Moment hierarchy for the spin-1/2 Heisenberg model on the kisrhombille lattice, J = (1, 1, 1)

Spins 1/2 sit on the infinite kisrhombille lattice (the dual of the tiling 4.6.12). Its 2D cell has six sites (A, B1, B2, C1 to C3), and B1(−1,0) is B1 shifted by (−1,0) cells. Each cell's 18 bonds form three symmetry classes:
class 1, J₁ = 1: A–B1, A–B1(−1,0), A–B1(−1,1), A–B2, A–B2(0,1), A–B2(−1,1) (making a connected net)
class 2, J₂ = 1: B1–C1, B1–C2, B1–C3(1,0), B2–C1, B2–C2(0,−1), B2–C3 (making a connected net)
class 3, J₃ = 1: A–C1, A–C1(−1,1), A–C2, A–C2(−1,0), A–C3, A–C3(0,1) (making a connected net)
H = Σ J Sᵢ·Sⱼ counts each bond once, with ħ = 1. Bound the ground-state energy per site, e.

Bounds and proved ranges are rounded outwards (lower ends down, upper ends up), and a tiny safety margin can shift even round values. Gaps and percentages come from the printed numbers.

Let c₁, c₂, c₃ be the means of ⟨S·S⟩ over each class. Then e = c₁ + c₂ + c₃. Squares give a first bound. Their four-spin terms cancel by S×S = iS, and an unbonded pair is given its extreme S·S.
Let S be A's spin, and L₁ the sum over B1, B1(−1,0), B1(−1,1), B2, B2(0,1), B2(−1,1) and L₃ the sum over C1, C1(−1,1), C2, C2(−1,0), C3, C3(0,1). For U = −6S − 0.5 L₁ − 0.5 L₃ + iS×(L₁ + L₃) and V = 3 + S·(L₁ + L₃),
  0 ≤ U†·U + V² = 36 + 22S·L₁ + 22S·L₃ + L₁² + 2L₁·L₃ + L₃².
On average S·L₁ = 6c₁, S·L₃ = 6c₃, L₁² ≤ 12, L₁·L₃ ≤ 6 + 12c₂ and L₃² ≤ 12, so 132c₁ + 24c₂ + 132c₃ ≥ −72.
Let S be B1's spin, and L₁ the sum over A, A(1,0), A(1,−1) and L₂ the sum over C1, C2, C3(1,0). For U = −3S − 0.5 L₁ − 0.5 L₂ + iS×(L₁ + L₂) and V = 1.5 + S·(L₁ + L₂),
  0 ≤ U†·U + V² = 9 + 10S·L₁ + 10S·L₂ + L₁² + 2L₁·L₂ + L₂².
On average S·L₁ = 3c₁, S·L₂ = 3c₂, L₁² ≤ 3.75, L₁·L₂ ≤ 0.75 + 6c₃ and L₂² ≤ 3.75, so 30c₁ + 30c₂ + 12c₃ ≥ −18.
Let S be C1's spin, and L₂ the sum over B1, B2 and L₃ the sum over A, A(1,−1). For U = −2S − 0.5 L₂ − 0.5 L₃ + iS×(L₂ + L₃) and V = 1 + S·(L₂ + L₃),
  0 ≤ U†·U + V² = 4 + 6S·L₂ + 6S·L₃ + L₂² + 2L₂·L₃ + L₃².
On average S·L₂ = 2c₂, S·L₃ = 2c₃, L₂² ≤ 2, L₂·L₃ = 4c₁ and L₃² ≤ 2, so 8c₁ + 12c₂ + 12c₃ ≥ −8.
Multiplying by 0.001894, 1/88 and 0.05114 and adding gives e ≥ −0.75004 + R, with the remainder R = −0.00004 c₁ − 0.00005 c₂ − 0.00006 c₃ (rounded away from zero). Since c₁ ≤ 1/4, c₂ ≤ 1/4 and c₃ ≤ 1/4, R ≥ −0.00004. So e ≥ −0.7501.

Any state bounds e from above. These repeat a unit along the given cell vectors, perhaps with commuting or disjoint gates on top, so that interval arithmetic can evaluate them on the infinite lattice.
optimized unit | repeated by | e ≤
six unentangled spins | (1,0) (0,1) | −0.375 + 10⁻⁶
six spins with 18 commuting gates exp(−iθSᶻSᶻ), one a bond, in local axes | (1,0) (0,1) | −0.4941
one 12-site cluster | (1,0) (1,−2) | −0.4813
one 12-site cluster joined by three 4-site gates | (1,0) (1,−2) | −0.5121

The matrix ⟨P†Q⟩ over any list of operators is positive semidefinite in every state. A ground state averaged over symmetries keeps its energy, so entries can be equated under translations and 12 point operations, and many vanish or coincide by spin symmetries and time reversal. Optimizing over the remaining entries, or moments, is a semidefinite program, whose dual certificate is verified in interval arithmetic. Lists are centred on A, B1 and C1, with 1 included, and reach is the sum of an operator's sites' distances from the centre, in bonds. For example, with A, B1, C1 as sites 0 to 2, the matrix's real part, summed over components, includes
P \ Q | S₀ | S₁ | S₂ | iS₀×S₁ | iS₀×S₂
S₀ | 3/4 | c₁ | c₃ | −c₁ | −c₃
S₁ | c₁ | 3/4 | c₂ | c₁ | 0
S₂ | c₃ | c₂ | 3/4 | 0 | c₃
iS₀×S₁ | −c₁ | c₁ | 0 | 3/8 − (1/2)c₁ | (1/2)c₂
iS₀×S₂ | −c₃ | 0 | c₃ | (1/2)c₂ | 3/8 − (1/2)c₃

rung | operators added (how many at each centre) | moments | e ≥ | relative gap to −0.5121 | uncertified c₁, c₂, c₃ | seconds
1 | Sᵢ to reach 1 (13+7+5) | 13 | −1.1251 | 120% | −0.38, −0.37, −0.38 | <0.1
2 | Sᵢ to reach 5 (145+127+129) | 173 | −1.1251 | 120% | −0.37, −0.38, −0.38 | 0.7
3 | Sᵢ·Sⱼ on bonds to reach 3 (48+42+32) | 274 | −0.7501 | 46% | −0.25, −0.25, −0.25 | 0.9
4 | Sᵢ×Sⱼ on bonds to reach 3 (48+42+32) | 472 | −0.6163 | 20% | −0.14, −0.27, −0.20 | 2
5 | rank-2 SᵢSⱼ on bonds to reach 3 (48+42+32) | 472 | −0.6163 | 20% | −0.14, −0.27, −0.20 | 2
6 | products of spins two steps apart to reach 2 (198+99+66) | 1351 | −0.5817 | 14% | −0.08, −0.32, −0.19 | 8
7 | Sᵢ to reach 6 (181+199+189); Sᵢ·Sⱼ on bonds to reach 6 (144+126+124); Sᵢ×Sⱼ on bonds to reach 4 (60+66+56); rank-2 SᵢSⱼ on bonds to reach 4 (60+66+56); products of spins two steps apart to reach 3 (306+261+186) | 4030 | −0.5813 | 14% | −0.08, −0.31, −0.19 | 51
Rank 2 is the symmetric traceless part of the tensor product, and pairs two steps apart get all three products. The levels of a six-arm star require 6c₁ ≥ −2, but rungs 1 and 2 have −2.28 and −2.22. Rung 3 has −1.50.

Starting from rung 6's −0.5817, each group of operators is either dropped or extended by one shell, and the extensions' gains were used to choose rung 7:
operators | e ≥ if dropped | next reach (how many) | moments | e ≥ if extended
Sᵢ | −0.5950 | 6 (181+199+189) | 1417 | −0.5813
Sᵢ·Sⱼ on bonds | −0.5817 | 4 (60+66+56) | 1544 | −0.5817
Sᵢ×Sⱼ on bonds | −0.5922 | 4 (60+66+56) | 1736 | −0.5817
rank-2 SᵢSⱼ on bonds | −0.5817 | 4 (60+66+56) | 1929 | −0.5817
products of spins two steps apart | −0.6163 | 3 (306+261+186) | 2624 | −0.5816
Dropping products of spins two steps apart costs most, 0.0346 or 50% of that rung's gap. Of the extensions that were run, that of Sᵢ gains most, 0.0004 or 0.57% of that rung's gap. Adding Sᵢ·Sⱼ on bonds gained 0.375 at first, but none of that is lost by dropping them now.

Rung 7 raises the −0.7501 worked out above to −0.5813, with a separate certificate that isn't printed. So −0.5813 ≤ e ≤ −0.5121, which is 0.1371 to 0.2063 below the unentangled state's −0.375. Diagonalizing 18 sites with periods (1,1) (1,−2) gives an uncertified −0.5469. Minimizing and maximizing a mean under rung 6 and e ≤ −0.5121 bounds it too.
symmetry-averaged mean | rung 7, uncertified | best trial state | proved range
c₁ | −0.080 | −0.067 | −0.271 to 0.169
c₂ | −0.315 | −0.281 | −0.397 to −0.082
c₃ | −0.186 | −0.164 | −0.301 to 0.045
S·S on A–C1(−1,0) (2 steps) | −0.079 | not run | −0.236 to 0.197
S·S on A–A(1,0) (2 steps) | 0.164 | not run | ≥ −0.141
S·S on A–B1(0,1) (3 steps) | −0.048 | not run | ≥ −0.292
S·S on A–C1(1,0) (3 steps) | −0.100 | not run | not run
S·S on A–A(1,1) (4 steps) | 0.150 | not run | not run

At other values of J₃, rung 6 and a state with commuting gates, its repeating unit and angles chosen afresh for each row, give these bounds, beside the rung's uncertified means:
J₃ | e ≥ | e ≤ | relative gap | c₁ | c₂ | c₃ | S·S on A–C1(−1,0)
0.25 | −0.5832 | −0.5583 | 4.5% | −0.29 | −0.35 | 0.22 | 0.21
0.5 | −0.5349 | −0.5009 | 6.8% | −0.26 | −0.32 | 0.09 | 0.11
0.75 | −0.5432 | −0.4696 | 16% | −0.15 | −0.31 | −0.11 | −0.04
1.25 | −0.6329 | −0.5422 | 17% | −0.04 | −0.32 | −0.22 | −0.09
1.5 | −0.6909 | −0.6019 | 15% | −0.01 | −0.31 | −0.24 | −0.10
2 | −0.8208 | −0.7370 | 11% | 0.05 | −0.32 | −0.27 | −0.12